Bounds on the hydrogen-migration energies of HAlCl⁺

HAlCl⁺ lies in the yz plane, with z pointing from Al to Cl and H on the +y side. The geometries, and the symmetries whose lowest states are wanted, are (each labelled in its own group):
∠HAlCl | Al–H | Al–Cl | state | configuration
50° | 1.82 Å | 2.21 Å | ¹A′ in Cs | 9a′² 10a′² 11a′² 3a″² 12a′²
70° | 1.64 Å | 2.11 Å | ¹A′ in Cs | 9a′² 10a′² 11a′² 3a″² 12a′²
90° | 1.59 Å | 2.06 Å | ¹A′ in Cs | 9a′² 10a′² 11a′² 3a″² 12a′²
180° | 1.55 Å | 2.02 Å | ¹A₁ in C₂v | 7σ² 8σ² 9σ² 3π⁴

At each geometry Ĥ is the Coulomb Hamiltonian of 10 electrons (20 more are frozen) in 9 orbitals: the highest occupied orbitals of restricted Hartree–Fock in cc-pVTZ, and the virtual combinations that complete the STO-3G space by largest overlap. Its rounded integrals define a finite-basis problem, not the continuum one. Bound the energy differences, in mEh, from k Lanczos steps on each Hartree–Fock (HF) determinant. Bounds are rounded outwards. Widths are taken from the printed bounds; other table entries, intermediate steps and diagnostics use unrounded values.

As exceptions, Ritz differences, bounds on differences and percentages based on them come from bounds that are already rounded. The percentage after “at least” is rounded down.

Count each spectrum from its own HF energy (−701.803 Eh at 180°), so that the first Lanczos element is a₁ = 0. Later diagonal elements are a_k, and off-diagonal ones b_k. β is the second level rounded down, proved by an untimed Cholesky factorization of the whole matrix with its lowest state lifted. Percentages are the largest uncertified weights of excitations.
∠HAlCl | HF energy | states | second level | β | largest part of b₁² | b₁ | a₂ | b₂
50° | 120.99431 | 2744 | 80% 12a′ → 13a′ | 87 | 10% 10a′² → 13a′² | 229.82 | 1089.70 | 619.01
70° | 117.29894 | 2744 | 81% 12a′ → 13a′ | 87 | 8.1% 11a′ 12a′ → 13a′ 14a′ | 219.10 | 1147.03 | 687.79
90° | 74.79776 | 2744 | 86% 12a′ → 13a′ | 128 | 6.6% 10a′ 11a′ → 13a′ 14a′ | 208.34 | 1251.18 | 643.37
180° | 0 | 1436 | 90% 3π → 4π | 359 | 21% 8σ 9σ → 10σ 11σ | 203.69 | 1420.78 | 608.21

The lowest Ritz value U is an upper bound, and Temple's U − σ²/(β − U) a lower one. Lehmann's, the best from the same moments, is the lowest level after adding the diagonal element that makes β an eigenvalue. Take k = 2. At 180°, U = 1420.78/2 − √(1420.78²/4 + 203.69²) ≈ −28.63, with the residual σ = 608.21×28.63/√(203.69² + 28.63²) = 84.66, so Temple gives −28.63 − 84.66²/387.63 ≈ −47.2. Lehmann's extra element is 359 + 608.21²/(1420.78 − 359 + 203.69²/359) = 673.2, which gives −43.8. At 50°, U = 1089.70/2 − √(1089.70²/4 + 229.82²) ≈ −46.49, with the residual σ = 619.01×46.49/√(229.82² + 46.49²) = 122.73, so Temple gives −46.49 − 122.73²/133.49 ≈ −159.4. Lehmann's extra element is 87 + 619.01²/(1089.70 − 87 + 229.82²/87) = 325.0, which gives −135.0.

To enclose the difference between 50° and 180° (uncertified, 95.79), start from that of the HF energies, add a bound on the first one's correlation energy, and subtract the opposite bound on the second's. The correlation energies shown use Lehmann's bound:
k | ms | correlation, 180° | correlation, 50° | Ritz difference (no bound) | Temple | Lehmann | width/difference
1 | 8 | [−115.6, 0] | [−607.2, 0] | 121.0 | [−486.3, 236.6] | [−486.3, 236.6] | 7.5
2 | 15 | [−43.8, −28.6] | [−135.0, −46.4] | 103.2 | [−9.9, 121.8] | [14.5, 118.4] | 1.1
3 | 23 | [−35.7, −31.9] | [−80.1, −54.6] | 98.29 | [60.1, 103.7] | [72.7, 102.1] | 0.31
4 | 30 | [−34.1, −32.7] | [−66.5, −56.9] | 96.79 | [80.3, 99.3] | [87.1, 98.2] | 0.12
6 | 45 | [−33.46, −33.19] | [−60.2, −58.0] | 96.18 | [91.68, 96.89] | [93.98, 96.46] | 0.026
8 | 60 | [−33.368, −33.296] | [−59.03, −58.39] | 95.90 | [94.230, 96.158] | [95.260, 95.973] | 0.0074
10 | 75 | [−33.341, −33.322] | [−58.73, −58.48] | 95.84 | [94.996, 95.887] | [95.586, 95.856] | 0.0028

Against the uncertified −33.33 and −58.54, the printed upper bounds at k = 4 are off by 0.63 and 1.64, which cancel to 1.01 in their difference. In the enclosure they add, along with Lehmann's 0.77 and 7.96, to 11 before its own rounding. The first row to prove that 50° lies above 180° is k = 2. Correlation within this space lowers the difference by at least 20%.

∠HAlCl | largest weights (uncertified) | correlation, k = 10 | above 180° | kJ/mol | CCSD(T), kJ/mol
50° | 93% RHF and 1.2% 12a′² → 13a′² | [−58.73, −58.48] | [95.586, 95.856] | [250.96, 251.67] | 240.8
70° | 91% RHF and 2.2% 12a′² → 13a′² | [−55.92, −55.34] | [94.700, 95.300] | [248.6, 250.3] | 233
90° | 94% RHF | [−43.35, −43.06] | [64.769, 65.079] | [170.05, 170.87] | 162.5
180° | 97% RHF | [−33.341, −33.322] | 0 | 0 | 0

No other symmetry of the same spin in this space falls below these bounds. So in this model any path from 180° through the 50° geometry climbs at least 250.96 kJ/mol; other paths are not bounded. The last column, uncertified, correlates the valence electrons in all of cc-pVTZ. It puts 50° 4.2% below the middle of its interval.